Classical Heisenberg spins on the square tube, with J₁, J₁′, J₂, J₂′ and J₃

The infinite square tube consists of the integer points (x, y, z) with y and z each 0 or 1, with metric R² = x² + y² + z². Each site has a classical unit vector S in three dimensions, and H = Σ J Sᵢ·Sⱼ, counting each pair once, with couplings labelled by symmetry class.

class | R² | example | pairs per site
1 | 1 | (0,0,0) to (0,1,0) | 1
1′ | 1 | (0,0,0) to (1,0,0) | 1
2 | 2 | (0,0,0) to (1,1,0), ends share no class-1 neighbours | 2
2′ | 2 | (0,0,0) to (0,1,1), ends share 2 class-1 neighbours | 1/2
3 | 3 | (0,0,0) to (1,1,1) | 1

Bound the ground-state energy per site, E₀, for (J₁, J₁′, J₂, J₂′, J₃) = (−20, 14, −10, 7, 5), (−8, 4, 3, 5, 5), (20, 8, 17, −16, 3) and (6, 6, 1, 3, −4).

The Luttinger–Tisza method relaxes |S| = 1 on every site to ⟨|S|²⟩ = 1 on average. The energy is then a quadratic form in Fourier modes, so E₀ ≥ min λ(k), where λ is the lowest eigenvalue of Λ = ½ Σ J e^(ik·r), summed over the separations r from one sublattice to another. Here k·r = ux, and the sublattices are those of (0,0,0), (0,0,1), (0,1,0) and (0,1,1). The nonzero upper entries are
Λ₁₁ = Λ₂₂ = Λ₃₃ = Λ₄₄ = J₁′ cos u
Λ₁₂ = Λ₁₃ = Λ₂₄ = Λ₃₄ = (1/2)J₁ + J₂ cos u
Λ₁₄ = Λ₂₃ = (1/2)J₂′ + J₃ cos u

Symmetric points of the zone, with some exact eigenvalues, are:
k₁ = 0°: (2J₁′ − J₂′ − 2J₃)/2 (×2), (2J₁′ + J₂′ + 2J₃ − 2J₁ − 4J₂)/2, (2J₁ + 2J₁′ + 4J₂ + J₂′ + 2J₃)/2
k₂ = 180°: (2J₁ − 2J₁′ − 4J₂ + J₂′ − 2J₃)/2, (4J₂ + J₂′ − 2J₁ − 2J₁′ − 2J₃)/2, (2J₃ − 2J₁′ − J₂′)/2 (×2)

For (−20, 14, −10, 7, 5), in terms of each class's mean C = ⟨Sᵢ·Sⱼ⟩, the energy per site is E = −20C₁ + 14C₁′ − 20C₂ + (7/2)C₂′ + 5C₃ ≥ −125/2. A squared sum of the spins a, b, c, … of a cluster is never negative, and averaging it over the cluster's symmetry images constrains these means. Brackets give the classes of its pairs.
On the 5-site cluster a (0,0,0), b (1,0,0), c (0,1,0), d (0,0,1), e (0,1,1) [ac, ad, ce, de in class 1; ab in 1′; bc, bd in 2; ae, cd in 2′; be in 3], ⟨|a + b − 2c − 2d + 2e|²⟩ = 14 − 24C₁ + 2C₁′ − 8C₂ + 12C₂′ + 4C₃, so L₁ = 7 − 12C₁ + C₁′ − 4C₂ + 6C₂′ + 2C₃ ≥ 0.
On the 5-site cluster a (0,0,0), b (1,0,0), c (0,1,0), d (0,0,1), e (1,1,1) [ac, ad in 1; ab in 1′; bc, bd, ce, de in 2; be, cd in 2′; ae in 3], ⟨|a + 2b − 2c − 2d + e|²⟩ = 14 − 8C₁ + 4C₁′ − 24C₂ + 12C₂′ + 2C₃, so L₂ = 7 − 4C₁ + 2C₁′ − 12C₂ + 6C₂′ + C₃ ≥ 0.
On a (0,0,0), b (1,0,0), c (0,1,0), d (1,1,0), e (0,0,1) [ac, ae, bd in 1; ab, cd in 1′; ad, bc, be in 2; ce in 2′; de in 3], ⟨|2a + 2b − c − 2d − e|²⟩ = 14 − 16C₁ + 12C₁′ − 16C₂ + 2C₂′ + 4C₃, so L₃ = 7 − 8C₁ + 6C₁′ − 8C₂ + C₂′ + 2C₃ ≥ 0.
On a (0,0,0), b (1,0,0), c (1,1,0), d (0,0,1), e (0,1,1) [ad, bc, de in 1; ab in 1′; ac, bd, ce in 2; ae in 2′; be, cd in 3], ⟨|a + b − 2c − 2d + 2e|²⟩ = 14 − 16C₁ + 2C₁′ − 16C₂ + 4C₂′ + 12C₃, so L₄ = 7 − 8C₁ + C₁′ − 8C₂ + 2C₂′ + 6C₃ ≥ 0. So E + 35/2 = (4/41)L₁ + (4/41)L₂ + (187/82)L₃ + (1/41)L₄ ≥ 0.
In floating point, λ = −35/2, −31/2 at the symmetric points. The least found is −35/2, at k₁.
Collinear spins at azimuth k·r + φ on the site at r (one φ for each sublattice), with k = 0°, φ = (0°, 0°, 0°, 0°), all at polar angle 90° (as whenever none is given), have C = (1, 1, 1, 1, 1) and E = −35/2. So E₀ = −35/2. Relative to the size of the upper bound, the gaps were 257% (bonds) and 0 (squares).

For (−8, 4, 3, 5, 5), E = −8C₁ + 4C₁′ + 6C₂ + (5/2)C₂′ + 5C₃ ≥ −51/2.
On (1,0,0), (0,1,0), (0,0,1) [ab, ac in 2; bc in 2′], ⟨|2a + b + c|²⟩ = 6 + 8C₂ + 2C₂′, so L₅ = 3 + 4C₂ + C₂′ ≥ 0. So E + 41/2 = (1/3)L₃ + (13/6)L₅ + (16/3)(1 − C₁) + 2(1 + C₁′) + (13/3)(1 + C₃) ≥ 0.
Here λ = −7/2, −41/2 at the symmetric points. The least found is −41/2, at k₂.
Collinear spins with k = 180°, φ = (0°, 0°, 0°, 0°) have C = (1, −1, −1, 1, −1) and E = −41/2. So E₀ = −41/2. The gaps were 24% (bonds) and 0 (squares). The lower bound used only ⟨|S|²⟩ = 1, so it holds for every mode. The uniform mode has eigenvalue 19/2, so at magnetization M, E ≥ −41/2 + 30M², and a field h ≥ 60, which adds −hM, saturates the spins.

For (20, 8, 17, −16, 3), E = 20C₁ + 8C₁′ + 34C₂ − 8C₂′ + 3C₃ ≥ −73.
On (0,0,0), (1,1,0), (0,0,1) [ac in 1; ab in 2; bc in 3], ⟨|2a + b + c|²⟩ = 6 + 4C₁ + 4C₂ + 2C₃, so L₆ = 3 + 2C₁ + 2C₂ + C₃ ≥ 0.
On (0,0,0), (1,0,0), (0,1,0) [ac in 1; ab in 1′; bc in 2], ⟨|a + 2b + 3c|²⟩ = 14 + 6C₁ + 4C₁′ + 12C₂, so L₇ = 7 + 3C₁ + 2C₁′ + 6C₂ ≥ 0. So E + 51 = 3L₆ + 4L₇ + 2(1 + C₁) + 4(1 + C₂) + 8(1 − C₂′) ≥ 0.
Here λ = −51, −33 at the symmetric points. The least found is −51, at k₁.
Collinear spins with k = 0°, φ = (0°, 180°, 180°, 0°) have C = (−1, 1, −1, 1, 1) and E = −51. So E₀ = −51. The gaps were 43% (bonds) and 0 (squares).

For (6, 6, 1, 3, −4), E = 6C₁ + 6C₁′ + 2C₂ + (3/2)C₂′ − 4C₃ ≥ −39/2.
On the regular tetrahedron a (0,0,0), b (1,1,0), c (1,0,1), d (0,1,1) [ab, ac, bd, cd in 2; ad, bc in 2′], ⟨|a + b + c + d|²⟩ = 4 + 8C₂ + 4C₂′, so L₈ = 1 + 2C₂ + C₂′ ≥ 0.
On the rectangle a (0,0,0), b (1,0,0), c (0,1,1), d (1,1,1) [ab, cd in 1′; ac, bd in 2′; ad, bc in 3], ⟨|a + b − c − d|²⟩ = 4 + 4C₁′ − 4C₂′ − 4C₃, so L₉ = 1 + C₁′ − C₂′ − C₃ ≥ 0.
On the square a (0,0,0), b (0,1,0), c (0,0,1), d (0,1,1) [ab, ac, bd, cd in 1; ad, bc in 2′], ⟨|a + b + c + d|²⟩ = 4 + 8C₁ + 4C₂′, so L₁₀ = 1 + 2C₁ + C₂′ ≥ 0. So E + 23/2 = L₈ + (5/2)L₉ + 3L₁₀ + (7/2)(1 + C₁′) + (3/2)(1 − C₃) ≥ 0.
Here λ = −9/2, −23/2 at the symmetric points. The least found is −23/2, at k₂.
Collinear spins with k = 180°, φ = (0°, 180°, 0°, 180°) have C = (0, −1, 0, −1, 1) and E = −23/2. So E₀ = −23/2. The gaps were 70% (bonds) and 0 (squares).